Ising chain, with J₁, J₃, J₄, K, L and h

An infinite chain has spins σ = ±1. The energy is the sum over i of w = J₁σᵢ₋₁σᵢ + J₃σᵢ₋₃σᵢ + J₄σᵢ₋₄σᵢ + Kσᵢ₋₃σᵢ₋₂σᵢ₋₁σᵢ + Lσᵢ₋₄σᵢ₋₃σᵢ₋₁σᵢ − hσᵢ. Bound the least energy per site, E₀, over all sequences, for (J₁, J₃, J₄, K, L, h) = (3, 1, 1, 2, 1, 2), (3, 3, 3, 1, 2, 12) and (−1, −1, 1, 2, 2, 4).

A sequence is a walk v → v′ on 16 states, the last four symbols, and w(x) is the cost of appending x. For any function u, u(v′) − u(v) telescopes, so E₀ ≥ min [w + u(v′) − u(v)] over all steps. Any cycle's mean cost is an upper bound, and the best u reaches the minimum mean cycle.

For (3, 1, 1, 2, 1, 2), no step is cheaper than appending + to −−−−, so E₀ ≥ −3 − 1 − 1 − 2 − 1 − 2 = −10. Howard's policy iteration chooses one step p from each state, at first the cheapest. It keeps the best cycle, reroutes the states that miss it, and solves u(v) = w − (cycle mean) + u(v′) along p. The next round takes the steps of least w + u(v′). The table gives each round's p, after rerouting, and its u.

v | w(+) | w(−) | p₁ | u₁
++++ | 6 | −6 | − | −10/3
+++− | −6 | 6 | + | 0
++−+ | 2 | −2 | − | 10/3
++−− | −2 | 2 | + | 0
+−++ | −2 | 2 | + | 4/3
+−+− | −2 | 2 | + | 8/3
+−−+ | 2 | −2 | − | −2/3
+−−− | −6 | 6 | + | −4
−+++ | 2 | −2 | − | 2/3
−++− | −6 | 6 | + | 0
−+−+ | −2 | 2 | + | 2
−+−− | −2 | 2 | + | 0
−−++ | −2 | 2 | + | 4/3
−−+− | −6 | 6 | + | −4/3
−−−+ | 2 | −2 | − | −2/3
−−−− | −10 | 10 | + | −8

Round 1: repeating (+−+++−) gives E₀ ≤ −8/3. Take u = u₁. Then no excess Δ = w + u(v′) − u(v) + 8/3 is negative:

v | u | Δ(+) | Δ(−)
++++ | −10/3 | 26/3 | 0
+++− | 0 | 0 | 26/3
++−+ | 10/3 | 8/3 | 0
++−− | 0 | 0 | 2/3
+−++ | 4/3 | 0 | 10/3
+−+− | 8/3 | 0 | 2
+−−+ | −2/3 | 20/3 | 0
+−−− | −4 | 0 | 14/3
−+++ | 2/3 | 2/3 | 0
−++− | 0 | 0 | 26/3
−+−+ | 2 | 0 | 16/3
−+−− | 0 | 0 | 2/3
−−++ | 4/3 | 0 | 10/3
−−+− | −4/3 | 0 | 10
−−−+ | −2/3 | 20/3 | 0
−−−− | −8 | 0 | 38/3

Δ vanishes along +−+− → −+−+ → +−++ → −+++ → +++− → ++−+ → +−+−, which repeats (+++−+−), so E₀ = (J₄ − J₁ − J₃ − K − L − h)/3 = −8/3. No other cycle ties. A cheapest fault, …(+++−+−) ++++−+− (+++−+−)…, pays 2/3 on −+++ → ++++. Now vary L alone. As E₀ is concave, certificates at the crossings and limits (not shown) prove the whole table.

a ground state | E₀ | range
(++−) | (3L − 5)/3 | L ≤ −2/3
(++−+−) | (L − 11)/5 | −2/3 ≤ L ≤ −1/4
(+++−+−) | (−7 − L)/3 | −1/4 ≤ L ≤ 5/4
(++++−+−) | (−13 − 5L)/7 | 5/4 ≤ L ≤ 3
(++++−+−−−−+−) | −1 − L | L ≥ 3

For (3, 3, 3, 1, 2, 12), no step is cheaper than appending + to −−−−, so E₀ ≥ −3 − 3 − 3 − 1 − 2 − 12 = −24.

v | w(+) | w(−) | p₁ | u₁ | p₂ | u₂ | p₃ | u₃
++++ | 0 | 0 | + | 0 | − | −12/5 | − | 0
+++− | −12 | 12 | + | −36 | + | −36/5 | + | −8
++−+ | −2 | 2 | + | −24 | − | 0 | − | −4
++−− | −10 | 10 | + | −44 | + | −36/5 | + | −12
+−++ | −12 | 12 | + | −22 | − | 38/5 | + | −6
+−+− | −12 | 12 | + | −46 | + | −34/5 | + | −14
+−−+ | −10 | 10 | + | −34 | − | −2 | + | −10
+−−− | −14 | 14 | + | −50 | + | −46/5 | + | −18
−+++ | −10 | 10 | + | −10 | − | 38/5 | + | −2
−++− | −14 | 14 | + | −38 | + | −46/5 | + | −10
−+−+ | −12 | 12 | + | −34 | + | 2/5 | + | −10
−+−− | −12 | 12 | + | −46 | + | −46/5 | + | −14
−−++ | −14 | 14 | + | −24 | + | −8/5 | + | −8
−−+− | −22 | 22 | + | −56 | + | −84/5 | + | −24
−−−+ | −12 | 12 | + | −36 | − | 0 | + | −12
−−−− | −24 | 24 | + | −60 | + | −96/5 | + | −28

Gaps are relative to the full range of the energy per site, from the minimum to the maximum mean cycle, 32.
Round 1: repeating (+) gives E₀ ≤ 0. The worst step, ++++ → +++−, gives E₀ ≥ −36, a gap of 113%.
Round 2: repeating (−++−+) gives E₀ ≤ −24/5. The worst step, −+++ → ++++, gives E₀ ≥ −10 − 12/5 − 38/5 = −20, a gap of 48%.
Round 3: repeating (−+−++++) gives E₀ ≤ −8. Take u = u₃. Then no excess Δ = w + u(v′) − u(v) + 8 is negative:

v | u | Δ(+) | Δ(−)
++++ | 0 | 8 | 0
+++− | −8 | 0 | 16
++−+ | −4 | 4 | 0
++−− | −12 | 0 | 12
+−++ | −6 | 0 | 16
+−+− | −14 | 0 | 20
+−−+ | −10 | 0 | 4
+−−− | −18 | 0 | 12
−+++ | −2 | 0 | 12
−++− | −10 | 0 | 20
−+−+ | −10 | 0 | 16
−+−− | −14 | 0 | 16
−−++ | −8 | 0 | 20
−−+− | −24 | 0 | 40
−−−+ | −12 | 0 | 8
−−−− | −28 | 0 | 32

Δ vanishes along +−+− → −+−+ → +−++ → −+++ → ++++ → +++− → ++−+ → +−+−, which repeats (++++−+−), so E₀ = (−J₁ − J₃ − J₄ − K − 5L − 3h)/7 = −8. No other cycle ties. A cheapest fault, …(++++−+−) ++++−++++−+− (++++−+−)…, pays 4 on ++−+ → +−++. Now vary h ≥ 0 alone.

a ground state | E₀ | range
(++++−+−−−−+−) | −10/3 | 0 ≤ h ≤ 2/3
(++++−+−−+−) | (−16 − h)/5 | 2/3 ≤ h ≤ 3/2
(++++−+−) | (−20 − 3h)/7 | 3/2 ≤ h ≤ 50/3
(++++−) | −3h/5 | 50/3 ≤ h ≤ 30
(+) | 12 − h | h ≥ 30

For (−1, −1, 1, 2, 2, 4), no step is cheaper than appending + to −+−+, so E₀ ≥ −1 − 1 − 1 − 2 − 2 − 4 = −11.

v | w(+) | w(−) | p₁ | u₁ | p₂ | u₂ | p₃ | u₃
++++ | −1 | 1 | + | 0 | − | 4 | − | 0
+++− | −7 | 7 | + | −22 | + | 0 | + | −6
++−+ | −5 | 5 | + | −16 | + | 4 | + | −4
++−− | −3 | 3 | + | −14 | + | 4 | + | 2
+−++ | −7 | 7 | + | −12 | + | 6 | + | −4
+−+− | 3 | −3 | − | −14 | + | 4 | + | −2
+−−+ | −3 | 3 | + | −12 | − | 4 | − | 0
+−−− | −1 | 1 | + | −10 | − | 2 | − | 2
−+++ | −7 | 7 | + | −6 | − | 10 | + | −2
−++− | −5 | 5 | + | −20 | + | 2 | + | −4
−+−+ | −11 | 11 | + | −22 | + | −2 | + | −10
−+−− | −1 | 1 | + | −12 | + | 6 | + | 4
−−++ | −5 | 5 | + | −10 | − | 10 | + | −2
−−+− | −3 | 3 | + | −24 | + | −2 | + | −8
−−−+ | −1 | 1 | + | −10 | − | 2 | − | −2
−−−− | −7 | 7 | + | −16 | + | −2 | + | −4

Gaps are relative to the full range, 12.
Round 1: repeating (+) gives E₀ ≤ −1. The worst step, ++++ → +++−, gives E₀ ≥ 1 − 22 = −21, a gap of 167%.
Round 2: repeating (+++−) gives E₀ ≤ −3. The worst step, −+++ → ++++, gives E₀ ≥ −7 + 4 − 10 = −13, a gap of 83%.
Round 3: repeating (−++++) gives E₀ ≤ −5. Take u = u₃. Then no excess Δ = w + u(v′) − u(v) + 5 is negative:

v | u | Δ(+) | Δ(−)
++++ | 0 | 4 | 0
+++− | −6 | 0 | 20
++−+ | −4 | 0 | 12
++−− | 2 | 0 | 8
+−++ | −4 | 0 | 12
+−+− | −2 | 0 | 8
+−−+ | 0 | 0 | 0
+−−− | 2 | 0 | 0
−+++ | −2 | 0 | 8
−++− | −4 | 0 | 16
−+−+ | −10 | 0 | 24
−+−− | 4 | 0 | 4
−−++ | −2 | 0 | 8
−−+− | −8 | 0 | 20
−−−+ | −2 | 4 | 0
−−−− | −4 | 0 | 12

Δ vanishes along +++− → ++−+ → +−++ → −+++ → ++++ → +++−, which repeats (++++−), so E₀ = (J₁ + J₃ + J₄ − 3K − 3L − 3h)/5 = −5. No other cycle ties. A cheapest fault, …(++++−) +++++− (++++−)…, pays 4 on ++++ → ++++. Now vary h ≥ 0 alone.

a ground state | E₀ | range
(++++−+−−−−+−) | −3 | 0 ≤ h ≤ 2/3
(++++−) | (−13 − 3h)/5 | 2/3 ≤ h ≤ 14
(+) | 3 − h | h ≥ 14